Cutting octadecanonaene into fragments: lower bounds in the Hubbard model

The molecule is C₁₈H₂₀, with the SMILES C=CC=CC=CC=CC=CC=CC=CC=CC=C. Its 18 carbons, numbered in that order, have one π orbital each, and the 17 bonds are 1–2–…–18. The Hamiltonian is H = −t Σ hᵢⱼ + U Σ nᵢ↑nᵢ↓, where hᵢⱼ = Σσ (c†ᵢσ cⱼσ + h.c.) hops along a bond. Here t = 1 and U = 3, so energies are in units of t.

We bound E₀, the lowest energy of this finite lattice model with 18 π electrons, using interacting pieces of at most four atoms.

Bounds are rounded outwards (lower ones down, upper ones up), unless marked “about”. Gaps and percentages come from the printed numbers.

From above, the best determinant found, which breaks spin symmetry with |n↑ − n↓| up to 0.78, gives −10.172 and a matrix-product state of bond dimension 200 gives E₀ ≤ −11.981, with a hopping energy of −18.9. For a lower bound, put xᵢ = nᵢ − 1 and qᵢ = xᵢ²/2. Since Σxᵢ = 0, the on-site terms equal 3Σqᵢ. If H is cut into pieces, E₀ is at least the sum of their lowest eigenvalues, each taken over all electron numbers N and spins S (Anderson's bound).

Start with the bonds. Each term is shared equally among those of the 17 pieces that contain it. Like pieces share a row.

piece | how many | N, S | energy ≥
−h₁₂ + 3q₁ + (3/2)q₂ | 2 | 2, 0 | −1.16970
−h₂₃ + (3/2)(q₂ + q₃) | 15 | 2, 0 | −1.38601

So E₀ ≥ −2×1.16970 − 15×1.38601 = −23.12955. The pieces' ground states disagree: ⟨q₂⟩ is 0.127 in {1, 2} but 0.162 in {2, 3} (the symmetry-averaged trial state has 0.131). Moving a little of a term to the piece where it contributes the higher energy raises the sum.

The next table tunes the shares, then adds a free-electron piece that spans the whole graph (its minimum is −Σ|one-electron levels|), and then lets overlapping pieces trade terms Sᵢ·Sⱼ, xᵢxⱼ and longer hops that cancel in the sum. A piece that lies inside a larger one is dropped.

pieces | how many | atoms in each | equal | tuned | free piece | trades | gap/hopping energy | seconds
bonds | 17 | 2 | −23.13 | −23.09 | −18.72 | −18.72 | 36% | 0.8
stars (an atom and its neighbours) | 16 | 3 | −15.33 | −14.15 | −14.15 | −14.10 | 11% | 1.4
connected sets of four | 15 | 4 | −15.41 | −13.57 | −13.57 | −12.90 | 4.9% | 2.9

For the connected sets of four, the three steps remove 54%, 0% and 20% of the equal shares' gap. Without the free piece, the tuned bonds do worse than simply dropping U, which gives about −22.22.

Here is a whole certificate on the connected sets of four, with the shares from the column “tuned” rounded. Two pieces are left with no terms. Copies are images under the twofold symmetry of H. A piece's slack is its mean in the symmetry-averaged trial state less its bound.

piece | copies | N, S | energy ≥ | slack
−(h₁₂ + h₂₃) − 0.3h₃₄ + 3(q₁ + q₂) + 2.1q₃ − 0.4q₄ | 2 | 3, 1/2 or 5, 1/2 | −1.833 | 0.083
−0.7h₃₄ − 0.9h₄₅ − 0.2h₅₆ + 0.9q₃ + 3.2q₄ + 1.7q₅ − 0.3q₆ | 2 | 3, 1/2 or 5, 1/2 | −1.473 | 0.225
−0.1(h₄₅ + h₆₇) − 0.2h₅₆ + 0.2q₄ + 0.7q₅ + 0.5q₆ − 0.1q₇ | 2 | 4, 0 | −0.318 | 0.055
−0.6h₅₆ − 0.7h₆₇ − 0.3h₇₈ + 0.6q₅ + 2.7q₆ + 1.8q₇ − 0.1q₈ | 2 | 4, 0 | −1.295 | 0.183
−0.2(h₆₇ + h₈₉) − 0.4h₇₈ + 0.1(q₆ + q₉) + q₇ + q₈ | 2 | 4, 0 | −0.683 | 0.104
−0.3(h₇₈ + h₉,₁₀) − 0.6h₈₉ + 0.3q₇ + 2q₈ + 1.7q₉ + 0.1q₁₀ | 2 | 4, 0 | −0.908 | 0.145
−0.2(h₈₉ + h₁₀,₁₁) − 0.4h₉,₁₀ + 0.1(q₈ + q₁₁) + 1.1(q₉ + q₁₀) | 1 | 4, 0 | −0.652 | 0.100

So E₀ ≥ −2×1.833 − 2×1.473 − 2×0.318 − 2×1.295 − 2×0.683 − 2×0.908 − 0.652 = −13.672. The slacks of all copies add up to 1.690, which is this certificate's gap up to rounding, and 27% of that lies in the piece on {3, 4, 5, 6} and its image. The best entry in the table of all the cuts gives −12.90 ≤ E₀ ≤ −11.981.